Three-index conditions on a few orbitals: quartet NiN, (13e, 9o)

The bond length is set to 1.60 Å. H is the Coulomb Hamiltonian of 13 electrons in the 9 natural orbitals of a ⁴A₁ CASSCF/cc-pVDZ solution, with 11 inner orbitals (7 a₁, 2 b₁, 2 b₂) kept full. This finite model is defined by its integrals in double precision, and its lower bounds say nothing about the continuum.

Orbitals (C2v labels; main atomic weights):
1 (a₁): Ni 3dδ
2 (b₁), 3 (b₂): π; Ni 3d 87%, N 2p 13%
4 (a₁): σ; N 2p 61%, Ni 4s 35%
5 (a₁): σ on Ni; Ni 3d 78%, Ni 4s 11%
6 (b₁), 7 (b₂): π*; N 2p 84%, Ni 3d 13%
8 (a₂): Ni 3dδ
9 (a₁): σ*; Ni 4s 46%, N 2p 30%

The determinant Φ with occupations |222221110⟩ and unpaired spins up lies at −1561.1062 hartree. E is H's lowest quartet eigenvalue, in millihartree (mEh) from there, and −E will be called the correlation energy. On which orbitals must T1 and T2′ be imposed to mend the DQG lower bound?

Energy bounds are rounded outwards (lower ones down, upper ones up). The gaps and percentages that follow come from the printed numbers.

⟨H⟩ is linear in the one- and two-electron density matrices (the moments), so its minimum under conditions that every state obeys is a lower bound, here certified in interval arithmetic. The minimizing moments are called the optimum. With annihilators a, occupations n = a†a and their total N, ⟨B†B⟩ ≥ 0 for any linear combination B of monomials aa (D), a†a† (Q) or a†a (G). For aaa (T1) or a†aa (T2), the three-electron terms cancel in ⟨B†B + BB†⟩ ≥ 0. T2′ is ⟨B†B + CC†⟩ ≥ 0, where C is of type a†aa and B adds single annihilators to it. With S_z = S = 3/2, the sum rules are ⟨X(N↑ − 8)⟩ = ⟨X(N↓ − 5)⟩ = ⟨XS₊⟩ = 0 for X = 1 or a†a.

Full CI (240 ⁴A₁ functions) gives a state Ψ with the leading weights |222221110⟩ 0.819, |222021112⟩ 0.025, |212212111⟩ 0.025, |221211211⟩ 0.025, |222201112⟩ 0.018, |222211111⟩ 0.013 and occupations 1.996, 1.933, 1.933, 1.904, 1.869, 1.067, 1.067, 1.012, 0.221. Another quartet lies only about 4.7 mEh higher, so an optimum may resemble a mixture of states more than Ψ. Ψ proves E ≤ −123.708 and is numerically exact, so a lower bound's gap to that is its own slack. DQG gives E ≥ −143.49 in 1.4 s, a gap of 19.782 mEh, or 16% of the correlation energy.

Restricted to k orbitals, T1 and T2′ are matrices with one row for each operator, or C(2k,3) + 2k C(2k,2) + 2k rows. The DQG optimum, with (uncertified) occupations 1.929, 1.901, 1.901, 1.804, 1.833, 1.082, 1.082, 1.203, 0.264, violates them by over 10⁻⁵ on 2 of the 36 pairs, 19 of the 84 triples and 64 of the 126 quadruples of orbitals. An eigenvalue is the least value of a condition's mean square over B with coefficients of norm 1. Each line below adds the conditions on one of the most violated sets to DQG, or on all sets of a size at once, as separate matrices.
orbitals | rows | lowest eigenvalue | E ≥ | DQG gap closed
{2,6} | 32 | −0.0031 | −143.47 | 0.1%
{3,7} | 32 | −0.0031 | −143.47 | 0.1%
{4,5,9} | 116 | −0.030 | −140.80 | 14%
{4,8,9} | 116 | −0.0058 | −143.48 | 0.1%
{2,6,9} | 116 | −0.0033 | −143.46 | 0.2%
{4,5,8,9} | 288 | −0.049 | −140.37 | 16%
{1,4,5,9} | 288 | −0.030 | −140.60 | 15%
{2,4,5,9} | 288 | −0.030 | −140.51 | 15%
{3,4,5,9} | 288 | −0.030 | −140.51 | 15%
all pairs | 1152 | – | −143.45 | 0.2%

Now grow the best of those quadruples, 4 [σ], 5 [σ on Ni], 8 [Ni 3dδ] and 9 [σ*], by adding each time the orbital that exposes the lowest eigenvalue. The DQG optimum violates T1 on the set. Take B₁ = a₅↓a₄↓a₄↑, B₂ = a₉↓a₉↑a₅↓ and B₃ = a₉↓a₉↑a₄↓ (braces are anticommutators).
rounded mean of | Ψ | DQG
{B₁†, B₁} = n₄↑n₄↓n₅↓ + (1−n₄↑)(1−n₄↓)(1−n₅↓) = 1 − n₄↑ − n₄↓ − n₅↓ + n₄↑n₄↓ + n₄↑n₅↓ + n₄↓n₅↓ | 0.862 | 0.809
{B₂†, B₂} = n₅↓n₉↑n₉↓ + (1−n₅↓)(1−n₉↑)(1−n₉↓) | 0.040 | 0.040
{B₃†, B₃} = n₄↓n₉↑n₉↓ + (1−n₄↓)(1−n₉↑)(1−n₉↓) | 0.028 | 0.030
{B₁†, B₂} = [n₅↓ + (1−n₅↓)]a†₄↑a†₄↓a₉↓a₉↑ = a†₄↑a†₄↓a₉↓a₉↑ | −0.155 | −0.190
{B₁†, B₃} = −[n₄↓ + (1−n₄↓)]a†₄↑a†₅↓a₉↓a₉↑ = −a†₄↑a†₅↓a₉↓a₉↑ | 0.037 | 0.027
{B₂†, B₃} = [n₉↑n₉↓ − (1−n₉↑)(1−n₉↓)]a†₅↓a₄↓ = −(1 − n₉↑ − n₉↓)a†₅↓a₄↓ | −0.008 | 0.022
For B = B₁ + 3B₂ − 2B₃, the last column gives ⟨B†B + BB†⟩ = 0.809 + 9×0.040 + 4×0.030 − 6×0.190 − 4×0.027 − 12×0.022 = −0.223, against 0.352 in Ψ.
The DQG optimum violates T2′ on the set. Take B₁ = a†₉↑a₈↓a₄↓ and B₂ = a†₄↑a₈↓a₄↓.
rounded mean of | Ψ | DQG
{B₁†, B₁} = n₄↓n₈↓(1−n₉↑) + (1−n₄↓)(1−n₈↓)n₉↑ = n₉↑ + n₄↓n₈↓ − n₄↓n₉↑ − n₈↓n₉↑ | 0.047 | 0.077
{B₂†, B₂} = (1−n₄↑)n₄↓n₈↓ + n₄↑(1−n₄↓)(1−n₈↓) | 0.017 | 0.001
{B₁†, B₂} = −[n₄↓n₈↓ − (1−n₄↓)(1−n₈↓)]a†₄↑a₉↑ = (1 − n₄↓ − n₈↓)a†₄↑a₉↑ | −0.016 | −0.023
In the last column the cross term's size exceeds the Cauchy–Schwarz limit √(0.077×0.001) = 0.009. For B = B₁ + 3B₂, ⟨B†B + BB†⟩ = 0.077 + 9×0.001 − 6×0.023 = −0.052, against 0.104 in Ψ. With 288 rows on {4,5,8,9} (1.4 s), E ≥ −140.37: 16% of the DQG gap is closed.

Adding orbital 1, 2, 3, 6 or 7 would expose an eigenvalue of −0.0049, −0.0058, −0.0058, −0.0057 or −0.0057, so 3 [π] is next. The previous optimum violates T2′ on the enlarged set. Take B₁ = a†₃↓a₉↑a₅↓, B₂ = a†₃↓a₉↓a₅↑, B₃ = a†₃↓a₅↑a₄↓ and B₄ = a†₃↓a₉↑a₄↓.
rounded mean of | Ψ | optimum
{B₁†, B₁} = (1−n₃↓)n₅↓n₉↑ + n₃↓(1−n₅↓)(1−n₉↑) = n₃↓ − n₃↓n₅↓ − n₃↓n₉↑ + n₅↓n₉↑ | 0.0459 | 0.0646
{B₂†, B₂} = (1−n₃↓)n₅↑n₉↓ + n₃↓(1−n₅↑)(1−n₉↓) | 0.0383 | 0.0487
{B₃†, B₃} = (1−n₃↓)n₄↓n₅↑ + n₃↓(1−n₄↓)(1−n₅↑) | 0.0400 | 0.0329
{B₄†, B₄} = (1−n₃↓)n₄↓n₉↑ + n₃↓(1−n₄↓)(1−n₉↑) | 0.0288 | 0.0176
{B₁†, B₂} = [(1−n₃↓) + n₃↓]a†₅↓a†₉↑a₉↓a₅↑ = a†₅↓a†₉↑a₉↓a₅↑ | −0.0271 | −0.0229
{B₁†, B₃} = [(1−n₃↓) + n₃↓]a†₅↓a†₉↑a₅↑a₄↓ = a†₅↓a†₉↑a₅↑a₄↓ | 0.0022 | −0.0081
{B₁†, B₄} = [(1−n₃↓)n₉↑ − n₃↓(1−n₉↑)]a†₅↓a₄↓ = −(n₃↓ − n₉↑)a†₅↓a₄↓ | −0.0011 | 0.0173
{B₂†, B₃} = −[(1−n₃↓)n₅↑ − n₃↓(1−n₅↑)]a†₉↓a₄↓ = (n₃↓ − n₅↑)a†₉↓a₄↓ | −0.0021 | −0.0039
{B₂†, B₄} = [(1−n₃↓) + n₃↓]a†₅↑a†₉↓a₉↑a₄↓ = a†₅↑a†₉↓a₉↑a₄↓ | 0.0145 | 0.0139
{B₃†, B₄} = [(1−n₃↓)n₄↓ − n₃↓(1−n₄↓)]a†₅↑a₉↑ = −(n₃↓ − n₄↓)a†₅↑a₉↑ | −0.0159 | −0.0189
For B = B₁ + B₂ − B₃ − 3B₄, the last column gives ⟨B†B + BB†⟩ = 0.0646 + 0.0487 + 0.0329 + 9×0.0176 − 2×0.0229 + 2×0.0081 − 6×0.0173 + 2×0.0039 − 6×0.0139 − 6×0.0189 = −0.0178, against 0.1532 in Ψ. With 580 rows on {3,4,5,8,9} (1.5 s), E ≥ −140.12: 17% of the DQG gap is closed.

Adding orbital 1, 2, 6 or 7 would expose an eigenvalue of −0.0069, −0.0080, −0.0061 or −0.030, so 7 [π*] is next. The previous optimum violates T1 on the enlarged set. Take B₁ = a₉↓a₄↓a₃↓, B₂ = a₉↓a₅↓a₃↓ and B₃ = a₇↓a₅↓a₄↓.
rounded mean of | Ψ | optimum
{B₁†, B₁} = n₃↓n₄↓n₉↓ + (1−n₃↓)(1−n₄↓)(1−n₉↓) = 1 − n₃↓ − n₄↓ − n₉↓ + n₃↓n₄↓ + n₃↓n₉↓ + n₄↓n₉↓ | 0.044 | 0.062
{B₂†, B₂} = n₃↓n₅↓n₉↓ + (1−n₃↓)(1−n₅↓)(1−n₉↓) | 0.039 | 0.051
{B₃†, B₃} = n₄↓n₅↓n₇↓ + (1−n₄↓)(1−n₅↓)(1−n₇↓) | 0.032 | 0.024
{B₁†, B₂} = [n₃↓n₉↓ − (1−n₃↓)(1−n₉↓)]a†₄↓a₅↓ = −(1 − n₃↓ − n₉↓)a†₄↓a₅↓ | −0.007 | −0.002
{B₁†, B₃} = −[n₄↓ + (1−n₄↓)]a†₃↓a†₉↓a₇↓a₅↓ = −a†₃↓a†₉↓a₇↓a₅↓ | 0.029 | 0.038
{B₂†, B₃} = [n₅↓ + (1−n₅↓)]a†₃↓a†₉↓a₇↓a₄↓ = a†₃↓a†₉↓a₇↓a₄↓ | 0.009 | 0.025
For B = B₁ + B₂ − 2B₃, the last column gives ⟨B†B + BB†⟩ = 0.062 + 0.051 + 4×0.024 − 2×0.002 − 4×0.038 − 4×0.025 = −0.047, against 0.045 in Ψ.
The previous optimum violates T2′ on the enlarged set. Take B₁ = a†₇↓a₉↓a₄↓, B₂ = a†₇↓a₉↓a₅↓ and B₃ = a†₃↓a₅↓a₄↓.
rounded mean of | Ψ | optimum
{B₁†, B₁} = n₄↓(1−n₇↓)n₉↓ + (1−n₄↓)n₇↓(1−n₉↓) = n₇↓ − n₄↓n₇↓ + n₄↓n₉↓ − n₇↓n₉↓ | 0.047 | 0.069
{B₂†, B₂} = n₅↓(1−n₇↓)n₉↓ + (1−n₅↓)n₇↓(1−n₉↓) | 0.039 | 0.046
{B₃†, B₃} = (1−n₃↓)n₄↓n₅↓ + n₃↓(1−n₄↓)(1−n₅↓) | 0.033 | 0.028
{B₁†, B₂} = [(1−n₇↓)n₉↓ − n₇↓(1−n₉↓)]a†₄↓a₅↓ = −(n₇↓ − n₉↓)a†₄↓a₅↓ | −0.007 | −0.005
{B₁†, B₃} = [n₄↓ + (1−n₄↓)]a†₃↓a†₉↓a₇↓a₅↓ = a†₃↓a†₉↓a₇↓a₅↓ | −0.029 | −0.038
{B₂†, B₃} = −[n₅↓ + (1−n₅↓)]a†₃↓a†₉↓a₇↓a₄↓ = −a†₃↓a†₉↓a₇↓a₄↓ | −0.009 | −0.025
For B = B₁ + B₂ + 2B₃, the last column gives ⟨B†B + BB†⟩ = 0.069 + 0.046 + 4×0.028 − 2×0.005 − 4×0.038 − 4×0.025 = −0.035, against 0.052 in Ψ. With 1,024 rows on {3,4,5,7,8,9} (2.2 s), E ≥ −139.00: 23% of the DQG gap is closed.

Adding orbital 1, 2 or 6 would expose an eigenvalue of −0.011, −0.014 or −0.013, so 2 [π] is next. The previous optimum violates T1 on the enlarged set. Take B₁ = a₅↓a₃↓a₂↓ and B₂ = a₈↓a₇↓a₃↓.
rounded mean of | Ψ | optimum
{B₁†, B₁} = n₂↓n₃↓n₅↓ + (1−n₂↓)(1−n₃↓)(1−n₅↓) = 1 − n₂↓ − n₃↓ − n₅↓ + n₂↓n₃↓ + n₂↓n₅↓ + n₃↓n₅↓ | 0.857 | 0.817
{B₂†, B₂} = n₃↓n₇↓n₈↓ + (1−n₃↓)(1−n₇↓)(1−n₈↓) | 0.006 | 0.001
{B₁†, B₂} = −[n₃↓ + (1−n₃↓)]a†₂↓a†₅↓a₈↓a₇↓ = −a†₂↓a†₅↓a₈↓a₇↓ | −0.053 | −0.071
In the last column the cross term's size exceeds the Cauchy–Schwarz limit √(0.817×0.001) = 0.029. For B = B₁ + 8B₂, ⟨B†B + BB†⟩ = 0.817 + 64×0.001 − 16×0.071 = −0.255, against 0.393 in Ψ.
The previous optimum violates T2′ on the enlarged set. Take B₁ = a†₈↓a₃↓a₂↓ and B₂ = a†₅↓a₇↓a₃↓.
rounded mean of | Ψ | optimum
{B₁†, B₁} = n₂↓n₃↓(1−n₈↓) + (1−n₂↓)(1−n₃↓)n₈↓ = n₈↓ + n₂↓n₃↓ − n₂↓n₈↓ − n₃↓n₈↓ | 0.8795 | 0.7849
{B₂†, B₂} = n₃↓(1−n₅↓)n₇↓ + (1−n₃↓)n₅↓(1−n₇↓) | 0.0064 | 0.0036
{B₁†, B₂} = [n₃↓ + (1−n₃↓)]a†₂↓a†₅↓a₈↓a₇↓ = a†₂↓a†₅↓a₈↓a₇↓ | 0.0531 | 0.0709
In the last column the cross term's size exceeds the Cauchy–Schwarz limit √(0.7849×0.0036) = 0.0532. For B = B₁ − 8B₂, ⟨B†B + BB†⟩ = 0.7849 + 64×0.0036 − 16×0.0709 = −0.1191, against 0.4395 in Ψ. With 1,652 rows on {2,3,4,5,7,8,9} (3.6 s), E ≥ −137.85: 29% of the DQG gap is closed.

Adding orbital 1 or 6 would expose an eigenvalue of −0.016 or −0.043, so 6 [π*] is next. With 2,496 rows on {2,3,4,5,6,7,8,9} (7.4 s), E ≥ −129.87: 69% of the DQG gap is closed.

Orbital 1 [Ni 3dδ] comes last. With 3,588 rows on {1,2,3,4,5,6,7,8,9} (18 s), E ≥ −125.458: 91% of the DQG gap is closed, and 1.750 mEh (1.4% of the correlation energy) is left.

So 8 of the 9 orbitals, with 70% of the rows, bring 76% of what all 9 gain.